A gap by homotopy, when a simple bound is too crude: 6 electrons in 6 orbitals of ethynol with its C2–C1–H4 angle at 95°

Ethynol (C₂H₂O, SMILES C#CO, with its heavy atoms numbered from the left), with its C2–C1–H4 angle set to 95°. Bond lengths in Å: C1–C2 1.20; C1–H4 1.05. We keep 6 electrons in 6 localized RHF/cc-pVDZ orbitals, and freeze the other 16. Filled in the mean field: 1 = σ(C1–C2), 2 = σ(C2–C1–H4), 3 = σ′(C1–C2). Empty: 4 = π*(C1–C2), 5 = σ*(C1–H4), 6 = σ*(C1–C2).
H = Σ h_pq E_pq + ½ Σ (pq|rs) (E_pq E_rs − δ_qr E_ps), where E_pq = a†_p↑ a_q↑ + a†_p↓ a_q↓. It is defined by these rounded integrals, in millihartree, with h_pq = h_qp and (pq|rs) = (qp|rs) = (rs|pq). Any others are small, and are set to zero.
h11 = −3574, h22 = −3035, h33 = −2711, h44 = −2281, h55 = −2119, h66 = −1975, h12 = −234, h13 = −118, h14 = 23, h15 = −82, h16 = −176, h23 = 58, h24 = 157, h25 = −294, h26 = −49, h34 = 46, h35 = 77, h36 = 65, h45 = 15, h46 = −34, h56 = 36
(11|11) = 756, (11|22) = 476, (11|33) = 468, (11|44) = 528, (11|55) = 430, (11|66) = 697, (22|22) = 604, (22|33) = 451, (22|44) = 433, (22|55) = 587, (22|66) = 481, (33|33) = 533, (33|44) = 432, (33|55) = 460, (33|66) = 490, (44|44) = 528, (44|55) = 389, (44|66) = 535, (55|55) = 636, (55|66) = 452, (66|66) = 697
(12|12) = 45, (13|13) = 46, (14|14) = 32, (15|15) = 19, (16|16) = 129, (23|23) = 53, (24|24) = 69, (25|25) = 129, (26|26) = 23, (34|34) = 92, (35|35) = 38, (36|36) = 33, (45|45) = 21, (46|46) = 43, (56|56) = 21
(11|12) = −11, (11|13) = 59, (11|14) = −20, (11|15) = 6, (11|16) = −5, (11|23) = 50, (11|24) = 16, (11|25) = 97, (11|26) = 22, (11|34) = 15, (11|35) = 13, (11|36) = −53, (11|45) = −33, (11|46) = −10, (11|56) = −1, (22|12) = 54, (22|13) = 31, (22|14) = −6, (22|15) = 29, (22|16) = 39, (22|23) = −45, (22|24) = −76, (22|25) = −6, (22|26) = 16, (22|34) = 17, (22|35) = −13, (22|36) = 4, (22|45) = −15, (22|46) = −43, (22|56) = 15, (33|12) = 11, (33|13) = −9, (33|14) = 20, (33|15) = 9, (33|16) = 51, (33|23) = −22, (33|24) = −42, (33|25) = 79, (33|26) = −16, (33|34) = −68, (33|35) = −46, (33|36) = 8, (33|45) = −25, (33|46) = −28, (33|56) = −25, (44|12) = 11, (44|13) = 39, (44|14) = 6, (44|15) = 9, (44|16) = −33, (44|23) = 37, (44|24) = 35, (44|25) = 57, (44|26) = 15, (44|34) = 38, (44|35) = −2, (44|36) = −32, (44|45) = −16, (44|46) = −12, (44|56) = −1, (55|12) = 44, (55|13) = 11, (55|14) = −3, (55|15) = 26, (55|16) = 68, (55|23) = −67, (55|24) = −97, (55|25) = −28, (55|26) = 1, (55|34) = −17, (55|35) = −21, (55|36) = 19, (55|45) = −12, (55|46) = −41, (55|56) = 9, (66|12) = −8, (66|13) = 43, (66|14) = −17, (66|15) = 7, (66|16) = 8, (66|23) = 31, (66|24) = 4, (66|25) = 104, (66|26) = 18, (66|35) = −6, (66|36) = −38, (66|45) = −37, (66|46) = −12, (66|56) = −6
(12|13) = 27, (12|14) = 12, (12|15) = 26, (12|16) = 8, (12|23) = −6, (12|24) = −15, (12|25) = −8, (12|26) = 7, (12|34) = 21, (12|35) = −5, (12|36) = 5, (12|45) = −3, (12|46) = −36, (12|56) = 15, (13|14) = 3, (13|15) = 18, (13|16) = −31, (13|23) = 13, (13|24) = 19, (13|25) = −6, (13|26) = 10, (13|34) = 46, (13|35) = 7, (13|36) = −8, (13|45) = 4, (13|46) = −24, (13|56) = 13, (14|16) = 6, (14|23) = 7, (14|24) = 2, (14|25) = −6, (14|26) = −19, (14|35) = 1, (14|36) = −11, (14|45) = 1, (14|46) = −16, (14|56) = −10, (15|16) = 2, (15|23) = −6, (15|24) = −9, (15|25) = 4, (15|26) = 9, (15|34) = 11, (15|35) = −6, (15|36) = 6, (15|45) = −4, (15|46) = −21, (15|56) = 14, (16|23) = −18, (16|24) = −62, (16|25) = 28, (16|26) = −15, (16|34) = −60, (16|35) = −9, (16|36) = 18, (16|45) = −27, (16|46) = −18, (16|56) = −7, (23|24) = 38, (23|25) = 13, (23|26) = 5, (23|34) = 16, (23|35) = 25, (23|36) = −28, (23|45) = −4, (23|46) = 6, (23|56) = 1, (24|26) = 2, (24|34) = 42, (24|35) = 10, (24|36) = −18, (24|45) = 15, (24|46) = 16, (24|56) = −3, (25|26) = 5, (25|34) = −31, (25|35) = −33, (25|36) = −1, (25|45) = −41, (25|46) = −6, (25|56) = −11, (26|34) = 13, (26|35) = 4, (26|36) = 1, (26|45) = −3, (26|46) = 1, (26|56) = 17, (34|35) = 17, (34|36) = −19, (34|45) = 15, (34|46) = −8, (34|56) = 18, (35|36) = −21, (35|45) = 5, (35|46) = 9, (35|56) = 8, (36|45) = 2, (36|46) = −6, (45|46) = 6, (45|56) = −1, (46|56) = −9

The aim is a proved window on the lowest singlet level, starting from an operator below H whose levels can be written down. The exact low levels and their states were computed first, by diagonalization. No proof relies on them, but they were used to pose the problem, and help to choose where to start, which bounds to try or keep and when to stop. A ket such as |22ud00⟩ is the normalized, spin-adapted configuration with those occupations n1, n2, …, where u and d are single electrons that raise and lower the running spin by ½ (Condon–Shortley phases, creators in orbital order). Numbers are shown rounded, so 0.00 need not be exactly zero, and bounds are rounded outwards. Any number whose inputs aren't all shown comes from unrounded values, and a list of the lowest or largest may stop within a tie.

Setting up
E₁ ≤ E₂ ≤ … are the levels of H on the 175 singlet configurations of 6 electrons.
Measure energies from ⟨222000|H|222000⟩ = 2h11 + 2h22 + 2h33 + (11|11) + (22|22) + (33|33) + 4(11|22) + 4(11|33) + 4(22|33) − 2(12|12) − 2(13|13) − 2(23|23) = −2·3574 − 2·3035 − 2·2711 + 756 + 604 + 533 + 4·476 + 4·468 + 4·451 − 2·45 − 2·46 − 2·53 = −11455. The mean field of |222000⟩, F_pq = h_pq + Σ_r n_r [(pq|rr) − ½(pr|rq)], has F11 = −1021, F22 = −675, F33 = −439, F44 = 312, F55 = 649, F66 = 1176, F12 = −182, F23 = 64, F45 = −148, F46 = −185 and F56 = 28, with the rest at most 1 in size.
The lowest diagonal energies:
  |222000⟩ at 0
  ⟨22ud00|H|22ud00⟩ = F44 − F33 − (33|44) + 2(34|34) = 312 + 439 − 432 + 2·92 = 503 (σ′ → π*)
  ⟨2u2d00|H|2u2d00⟩ = F44 − F22 − (22|44) + 2(24|24) = 312 + 675 − 433 + 2·69 = 692 (σ(C2–C1–H4) → π*)
  |22u0d0⟩ at 704, |u22d00⟩ at 869

A trial state for E₁
Let ψ be the normalized lowest state in a trial space of selected configurations, with the mean μ (an upper bound), the residual r = (H − μ)ψ and the variance σ² = |r|². Select |222000⟩. Then μ = 0.0 and σ² = 96900. Adding a configuration f, with residual r and Δ = H_ff − μ, should lower μ by the second-order gain √(Δ²/4 + r²) − Δ/2 ≈ r²/Δ. Each addition cancels its share of σ², but brings new residuals.
Candidates to add:
  |220200⟩ (σ′² → π*²): r = 92, Δ = 1019, gain 8.2, share 9%
  |2ud200⟩: r = −59, Δ = 1201, gain 2.9, share 4%
  |2uudd0⟩: r = −71, Δ = 1421, gain 3.5, share 5%
  |202200⟩: r = 69, Δ = 1512, gain 3.1, share 5%
  |202020⟩ (σ(C2–C1–H4)² → σ*(C1–H4)²): r = 129, Δ = 1798, gain 9.2, share 17%
  |u2ud0d⟩: r = −85, Δ = 2144, gain 3.4, share 7%
  |ud2u0d⟩: r = 81, Δ = 2270.5, gain 2.9, share 7%
  |022002⟩ (σ(C1–C2)² → σ*(C1–C2)²): r = 129, Δ = 3317, gain 5.0, share 17%
Add all but |2uudd0⟩, |u2ud0d⟩ and |ud2u0d⟩, the best five of these for μ. Then μ = −30.38 and σ² = 40700. Choosing by gain gives μ = −27.2, σ² = 42500. Choosing by share gives μ = −27.4, σ² = 41100. If the first level is E and the second is at least β > μ, then ⟨(H − E)(H − β)⟩ ≥ 0 gives Temple's bound E ≥ μ − σ²/(β − μ), whose last term is the loss.

Dropping every square
For any occupations ν, put ρ_pp = n_p − ν_p and, for p < q, ρ_pq = E_pq + E_qp. With a and b running over these pairs, H = c + Σ u_a ρ_a + W, where W = ½ Σ (a|b) ρ_a ρ_b and u_pq = h_pq + Σ_r [ν_r (pq|rr) − ½(pr|rq)]. Any part of W with a positive definite matrix is a sum of squares and can be dropped, as in Onsager's argument.
Take ν from |222000⟩, so that u_pq = F_pq + ½ Σ_r (ν_r − 1)(pr|rq):
  u11 = −1021 + ½(756 + 45 + 46 − 32 − 19 − 129) = −687.5
  u22 = −675 + ½(45 + 604 + 53 − 69 − 129 − 23) = −434.5
  u33 = −439 + ½(46 + 53 + 533 − 92 − 38 − 33) = −204.5
  u44 = 312 + ½(32 + 69 + 92 − 528 − 21 − 43) = 112.5
  u55 = 649 + ½(19 + 129 + 38 − 21 − 636 − 21) = 403
  u66 = 1176 + ½(129 + 23 + 33 − 43 − 21 − 697) = 888
  u12 = −182 + ½(−11 + 54 + 13 − 2 − 4 + 15) = −149.5
  u23 = 64 + ½(27 − 45 − 22 − 42 + 33 − 1) = 39
  u24 = 1 + ½(12 − 76 + 16 − 35 + 41 − 1) = −20.5
  u25 = 1 + ½(26 − 6 + 25 − 15 + 28 − 17) = 21.5
  u34 = 1 + ½(3 + 38 − 68 − 38 − 5 + 6) = −31
  u45 = −148 + ½(17 + 16 + 12 + 9) = −121
  u13 = 16, u14 = 13.5, u15 = −6.5, u16 = −6, u26 = −14.5, u35 = −4.5, u36 = 11, u46 = −178, u56 = 16.5
There W has the mean ½ Σ (pq|pq)⟨ρ_pq²⟩ = 32 + 19 + 129 + 69 + 129 + 23 + 92 + 38 + 33 = 564, so c = −564. The rounded matrix (a|b) is positive definite, by an exact check, once 1.5 is added to each (pq|pq) with p < q. As ρ_pq² ≤ 4, this shows that W ≥ −½·1.5·4·15 = −45. That leaves the one-electron operator 2044 + Σ u_pq E_pq. Rotating the orbitals to diagonalize u turns its diagonal into −758.7, −371.5, −202.1, 41.8, 436.8 and 930.7. The lowest fillings in this sector:
  222000, one singlet: 2044 − 2·758.7 − 2·371.5 − 2·202.1 = −620.6
  221100, one singlet: −620.6 + 202.1 + 41.8 = −376.7
  212100, one singlet: −620.6 + 371.5 + 41.8 = −207.3
  220200, one singlet: −620.6 + 2·202.1 + 2·41.8 = −132.8
  221010, one singlet: −620.6 + 202.1 + 436.8 = 18.3
  211200, one singlet: −620.62 + 371.5 + 202.12 + 2·41.774 = 36.55
  122100, one singlet: −620.6 + 758.7 + 41.8 = 179.9
So E₁ ≥ −621, E₂ ≥ −377, E₅ ≥ 18 and E₆ ≥ 36. With β = −377, which isn't above μ, there's no bound yet.

Putting the squares back gradually
Call that one-electron operator B. As V = H − B ≥ 0, every level of H(s) = B + sV rises with s. So start from a level of B that is high enough, and raise s, so that the level below rises towards it. A lower bound on that level there holds for all larger s, which leaves one level fewer to follow (Goerisch's and Plum's homotopy).
The eigenvalues θ₁ ≤ θ₂ ≤ … of H in a trial space of selected configurations (Ritz values) bound the levels from above. Their unit vectors φ_k, with the largest coefficient positive, have residuals r_k = (H − θ_k)φ_k outside that space. Lehmann's bound is Temple's for m states at once. If level m + 1 is at least β > θ_m, then levels 1 to m are at least the eigenvalues, in order, of the matrix L_kl = θ_k δ_kl − r_k·r_l/√((β − θ_k)(β − θ_l)). For every s, select the 165 configurations with at most four electrons moved from |222000⟩. Each bound is L's top eigenvalue. At each stage, scan all the remaining s up to 1, in steps of 0.02, and take the one with the highest bound plus 15s, which favours long steps. The rows show that s, up to two others near it and the one nearest the estimate. The homotopy was run from each of B's levels 3 to 8, in each of three trial spaces. The run below was picked, among those of at most four stages that raise s at least twice, for a wide gap at a low cost. A run with more stages reached β = 118 (computed).
At s = 0, θ₅ = 18 belongs to 0.93|22u0d0⟩ − 0.27|22ud00⟩ + …, in which ⟨V⟩ = 715. So it should reach β = 36 near s = 18/715 = 0.025. From the scan:
  s = 0: θ₅ = 18.3, L55 = 18.3 − 0.0000378/17.7 = 18.3, level 5 ≥ 18
  s = 0.02: θ₅ = 32.6, L55 = 32.57 − 0.000347/3.43 = 32.6, level 5 ≥ 32
  s = 0.04: θ₅ = 46.7, too far
Take s = 0.02, so E₅ ≥ 32.
At s = 0.02, θ₄ = −115 belongs to 0.83|220200⟩ + 0.38|220ud0⟩ + …, in which ⟨V⟩ = 910. So it should reach β = 32 near s = 0.02 + 147/910 = 0.18. From the scan:
  s = 0.1: θ₄ = −41.8, L44 = −41.8 − 0.0919/73.8 = −41.8, level 4 ≥ −42
  s = 0.18: θ₄ = 30.9, L44 = 30.95 − 1.53/1.05 = 29.5, level 4 ≥ 29
  s = 0.22: θ₄ = 67.2, too far
Take s = 0.18, so E₄ ≥ 29.
At s = 0.18, θ₃ = −71 belongs to 0.83|2u2d00⟩ − 0.41|u22d00⟩ + …, in which ⟨V⟩ = 735. So it should reach β = 29 near s = 0.18 + 100/735 = 0.32. From the scan:
  s = 0.24: θ₃ = −27.6, L33 = −27.6 − 0.529/56.6 = −27.6, level 3 ≥ −28
  s = 0.3: θ₃ = 15.4, L33 = 15.4 − 1.29/13.6 = 15.3, level 3 ≥ 15
  s = 0.32: θ₃ = 29.5, too far
  s = 0.34: θ₃ = 43.6, too far
Take s = 0.3, so E₃ ≥ 15.
At s = 0.3, θ₂ = −141 belongs to 0.91|22ud00⟩ + 0.30|22u0d0⟩ + …, in which ⟨V⟩ = 725. So it should reach β = 15 near s = 0.3 + 156/725 = 0.515. From the scan:
  s = 0.44: θ₂ = −42.3, L22 = −42.3 − 27.2/57.3 = −42.8, level 2 ≥ −43
  s = 0.52: θ₂ = 11.3, L22 = 11.345 − 43.5/3.655 = −0.6, level 2 ≥ −1
  s = 0.54: θ₂ = 24.5, too far
Take s = 0.52, so E₂ ≥ −1.

Closing the window on E₁
With β = −1, E₁ ≥ −30.38 − 40700/29.4 = −1420. From here, aim for a window of at most 5 on E₁.

Improving the trial state for E₁
The largest |r| are 80 on |ud2u0d⟩, 69 on |u2du0d⟩ and 65 on |u2ud0d⟩. Totals above each cut:
  above 20: 19 configurations, gain 18, share 90%
  above 10: 32 configurations, gain 20, share 97%
  above 5: 48 configurations, gain 20, share 99%
  above 3: 65 configurations, gain 20, share 99.6%
This step's goal is to bring the window on E₁ below 4.6. Of the cuts on |r| that were tried (50, 30, 20, 10, 5 and 3), take the highest that meets the goal. Add all above 3, and then any whose new residuals are above it, which takes the trial space from six to 115 configurations. Then μ = −52.49 and σ² = 135. So E₁ ≥ −52.49 − 134.5/51.5 = −55.11.

Result
So E₁ lies in [−55.11, −52.49], a window of 2.62. Diagonalization gives E₁ = −52.532 and E₂ = 307 (computed).

A second case: one C–C σ and one π bond and one C–H σ bond of ethynol with its C2–C1–H4 angle at 180°

Ethynol (C₂H₂O, SMILES C#CO, with its heavy atoms numbered from the left), with its C2–C1–H4 angle set to 180°. Bond lengths in Å: C1–C2 1.20; C1–H4 1.05. We keep 6 electrons in 6 localized RHF/cc-pVDZ orbitals, and freeze the other 16. Filled in the mean field: 1 = σ(C1–C2), 2 = σ(C1–H4), 3 = π(C1–C2). Empty: 4 = π*(C1–C2), 5 = σ*(C1–H4), 6 = σ*(C1–C2).
Now H has these integrals:
h11 = −3559, h22 = −2950, h33 = −2651, h44 = −2319, h55 = −1960, h66 = −1912, h12 = −29, h13 = 4, h14 = −4, h15 = 58, h16 = −132, h23 = 1, h24 = 1, h25 = −358, h26 = −4, h34 = −190, h35 = −1, h36 = 2, h46 = −4, h56 = −149
(11|11) = 759, (11|22) = 390, (11|33) = 550, (11|44) = 536, (11|55) = 390, (11|66) = 726, (22|22) = 709, (22|33) = 377, (22|44) = 409, (22|55) = 665, (22|66) = 427, (33|33) = 487, (33|44) = 487, (33|55) = 365, (33|66) = 549, (44|44) = 517, (44|55) = 394, (44|66) = 562, (55|55) = 683, (55|66) = 427, (66|66) = 750
(12|12) = 11, (13|13) = 86, (14|14) = 31, (15|15) = 12, (16|16) = 134, (23|23) = 19, (24|24) = 35, (25|25) = 155, (26|26) = 18, (34|34) = 133, (35|35) = 12, (36|36) = 34, (45|45) = 22, (46|46) = 49, (56|56) = 17
(11|12) = −39, (11|13) = −2, (11|14) = 1, (11|15) = −47, (11|16) = −7, (11|23) = 1, (11|25) = 101, (11|26) = 28, (11|34) = −12, (11|36) = −1, (11|56) = −30, (22|12) = 21, (22|13) = −1, (22|14) = 1, (22|15) = 18, (22|16) = 71, (22|23) = −1, (22|25) = 20, (22|26) = −54, (22|34) = 120, (22|46) = 1, (22|56) = −29, (33|12) = −13, (33|13) = −1, (33|15) = −16, (33|16) = −3, (33|25) = 80, (33|26) = 17, (33|34) = −7, (33|36) = −1, (33|56) = −15, (44|12) = −9, (44|13) = −1, (44|15) = −11, (44|16) = −6, (44|25) = 91, (44|26) = 12, (44|34) = −9, (44|56) = −18, (55|12) = 16, (55|13) = −1, (55|14) = 1, (55|15) = 14, (55|16) = 79, (55|23) = −1, (55|25) = −12, (55|26) = −47, (55|34) = 116, (55|46) = 1, (55|56) = −31, (66|12) = −32, (66|13) = −2, (66|14) = 1, (66|15) = −39, (66|16) = −2, (66|23) = 1, (66|25) = 116, (66|26) = 20, (66|34) = −6, (66|56) = −39
(12|15) = 10, (12|16) = 21, (12|25) = 6, (12|26) = −5, (12|34) = 25, (12|56) = 3, (13|14) = −4, (13|16) = −1, (13|23) = 11, (13|24) = 29, (13|34) = −1, (13|35) = 9, (13|45) = 19, (13|46) = 59, (14|23) = 14, (14|24) = 10, (14|34) = 1, (14|35) = 9, (14|36) = 31, (14|45) = 10, (14|46) = −2, (15|16) = 3, (15|25) = −3, (15|26) = −2, (15|34) = 14, (15|56) = 7, (16|25) = 32, (16|26) = −21, (16|34) = 102, (16|36) = −1, (16|46) = 1, (16|56) = −18, (23|24) = 24, (23|35) = 13, (23|36) = 12, (23|45) = 18, (23|46) = 7, (24|35) = 17, (24|36) = 7, (24|45) = 25, (24|46) = 20, (25|26) = −2, (25|34) = 34, (25|56) = −23, (26|34) = −21, (26|56) = 10, (34|36) = −1, (34|45) = −1, (34|56) = −9, (35|36) = 8, (35|45) = 16, (35|46) = 7, (36|45) = 8, (36|46) = 1, (45|46) = 14

The aim is a proved window on the lowest singlet level, starting from an operator below H whose levels can be written down. Again the exact levels and states were used to pose the problem, and help to choose where to start, which bounds to try or keep and when to stop.

Setting up
E₁ ≤ E₂ ≤ … are the levels of H on the 175 singlet configurations of 6 electrons.
Measure energies from ⟨222000|H|222000⟩ = 2h11 + 2h22 + 2h33 + (11|11) + (22|22) + (33|33) + 4(11|22) + 4(11|33) + 4(22|33) − 2(12|12) − 2(13|13) − 2(23|23) = −2·3559 − 2·2950 − 2·2651 + 759 + 709 + 487 + 4·390 + 4·550 + 4·377 − 2·11 − 2·86 − 2·19 = −11329. The mean field of |222000⟩ has F11 = −1017, F22 = −737, F33 = −415, F44 = 346, F55 = 701, F66 = 1306, F12 = −84 and F56 = −306, with the rest at most 2 in size.
The lowest diagonal energies:
  |222000⟩ at 0
  ⟨22ud00|H|22ud00⟩ = F44 − F33 − (33|44) + 2(34|34) = 346 + 415 − 487 + 2·133 = 540 (π → π*)
  ⟨2u2d00|H|2u2d00⟩ = F44 − F22 − (22|44) + 2(24|24) = 346 + 737 − 409 + 2·35 = 744 (σ(C1–H4) → π*)
  |22u0d0⟩ at 775

A trial state for E₁
Select |222000⟩. Then μ = 0.0 and σ² = 109000.
Candidates to add:
  |220200⟩ (π² → π*²): r = 133, Δ = 844, gain 20, share 16%
  |2udud0⟩: r = −51, Δ = 1252.5, gain 2.1, share 2%
  |202020⟩ (σ(C1–H4)² → σ*(C1–H4)²): r = 155, Δ = 1918, gain 12, share 22%
  |u2ud0d⟩ (σ(C1–C2) π → π* σ*(C1–C2)): r = 123, Δ = 2261, gain 6.7, share 14%
  |u2du0d⟩: r = −133, Δ = 2199, gain 8.0, share 16%
  |uu20dd⟩: r = 59, Δ = 2820.5, gain 1.2, share 3%
  |022002⟩ (σ(C1–C2)² → σ*(C1–C2)²): r = 134, Δ = 3519, gain 5.1, share 16.5%
Add all but |2udud0⟩ and |uu20dd⟩, the best five of these for μ. Then μ = −48.097 and σ² = 18500.

Dropping every square
Take ν from |222000⟩, so that u_pq = F_pq + ½ Σ_r (ν_r − 1)(pr|rq):
  u11 = −1017 + ½(759 + 11 + 86 − 31 − 12 − 134) = −677.5
  u22 = −737 + ½(11 + 709 + 19 − 35 − 155 − 18) = −471.5
  u33 = −415 + ½(86 + 19 + 487 − 133 − 12 − 34) = −208.5
  u44 = 346 + ½(31 + 35 + 133 − 517 − 22 − 49) = 151.5
  u55 = 701 + ½(12 + 155 + 12 − 22 − 683 − 17) = 429.5
  u66 = 1306 + ½(134 + 18 + 34 − 49 − 17 − 750) = 991
  u56 = −306 + ½(3 − 2 + 8 − 14 + 31 + 39) = −273.5
  u12 = −80.5, u13 = −2.5, u14 = −0.5, u15 = −19, u16 = −5.5, u23 = 1.5, u24 = 1, u25 = 11, u26 = −20, u34 = 1.5, u35 = −0.5, u36 = −1, u46 = −1.5
There W has the mean ½ Σ (pq|pq)⟨ρ_pq²⟩ = 31 + 12 + 134 + 35 + 155 + 18 + 133 + 12 + 34 = 564, so c = −564. The rounded matrix (a|b) is positive definite, by an exact check, once 0.5 is added to each (pq|pq) with p < q. As ρ_pq² ≤ 4, this shows that W ≥ −½·0.5·4·15 = −15. That leaves the one-electron operator 2136 + Σ u_pq E_pq. Rotating the orbitals to diagonalize u turns its diagonal into −705.6, −444.2, −208.5, 151.5, 318.7 and 1102.5. The lowest fillings in this sector:
  222000, one singlet: 2136 − 2·705.56 − 2·444.2 − 2·208.5 = −580.5
  221100, one singlet: −580.5 + 208.5 + 151.5 = −220.5
  221010, one singlet: −580.5 + 208.5 + 318.7 = −53.3
  212100, one singlet: −580.5 + 444.2 + 151.5 = 15.2
  220200, one singlet: −580.5 + 2·208.5 + 2·151.5 = 139.5
  212010, one singlet: −580.5 + 444.2 + 318.7 = 182.4
So E₁ ≥ −581, E₂ ≥ −221, E₄ ≥ 15 and E₅ ≥ 139. With β = −221, which isn't above μ, there's no bound yet.

Putting the squares back gradually
For every s, select the 120 configurations with at most three electrons moved from |222000⟩. The homotopy was run from each of B's levels 3 to 8, in each of three trial spaces. The run below was picked, among those of at most four stages that raise s at least twice, for a wide gap at a low cost. A run with more stages reached β = 232 (computed).
At s = 0, θ₄ = 15 belongs to 0.95|2u2d00⟩ − 0.33|u22d00⟩ + …, in which ⟨V⟩ = 672. So it should reach β = 139 near s = 124/672 = 0.18. From the scan:
  s = 0.14: θ₄ = 107.7, L44 = 107.7 − 2.62/31.3 = 107.6, level 4 ≥ 107
  s = 0.18: θ₄ = 133.5, L44 = 133.54 − 6.23/5.46 = 132.4, level 4 ≥ 132
  s = 0.2: θ₄ = 146.4, too far
Take s = 0.18, so E₄ ≥ 132.
At s = 0.18, θ₃ = 70 belongs to 0.92|22u0d0⟩ + 0.38|22u00d⟩ + …, in which ⟨V⟩ = 671. So it should reach β = 132 near s = 0.18 + 62/671 = 0.27. From the scan:
  s = 0.2: θ₃ = 83.7, L33 = 83.74 − 8.45/48.3 = 83.6, level 3 ≥ 83
  s = 0.26: θ₃ = 123.5, L33 = 123.46 − 22.3/8.54 = 120.85, level 3 ≥ 120
  s = 0.28: θ₃ = 136.6, too far
  s = 0.3: θ₃ = 149.6, too far
Take s = 0.26, so E₃ ≥ 120.
At s = 0.26, θ₂ = −27 belongs to 1.00|22ud00⟩ − 0.03|u2200d⟩ + …, in which ⟨V⟩ = 728. So it should reach β = 120 near s = 0.26 + 147/728 = 0.46. From the scan:
  s = 0.36: θ₂ = 45.3, L22 = 45.3 − 34.0/74.7 = 44.8, level 2 ≥ 44
  s = 0.44: θ₂ = 102.2, L22 = 102.2 − 67.8/17.8 = 98.4, level 2 ≥ 98
  s = 0.46: θ₂ = 116.4, L22 = 116.37 − 79.1/3.63 = 94.6, level 2 ≥ 94
Take s = 0.44, so E₂ ≥ 98.

Closing the window on E₁
With β = 98, E₁ ≥ −48.097 − 18500/146 = −175. From here, aim for a window of at most 10 on E₁.

Improving the trial state for E₁
The largest |r| are 49 on |2udud0⟩, 49 on |uu20dd⟩ and 44 on |2uud0d⟩. Totals above each cut:
  above 30: nine configurations, gain 6.2, share 73%
  above 20: 12 configurations, gain 7.0, share 84%
  above 10: 24 configurations, gain 8.0, share 98%
  above 3: 36 configurations, gain 8.1, share 99.5%
This step's goal is to bring the window on E₁ below 9.2. Of the cuts on |r| that were tried (30, 20 and 10), take the highest that meets the goal. Add all above 10, and then any whose new residuals are above it, which takes the trial space from six to 33 configurations. Then μ = −55.8 and σ² = 720. So E₁ ≥ −55.75 − 720/154 = −60.5.

Result
So E₁ lies in [−60.5, −55.7], a window of 4.8. Diagonalization gives E₁ = −55.98 and E₂ = 483 (computed).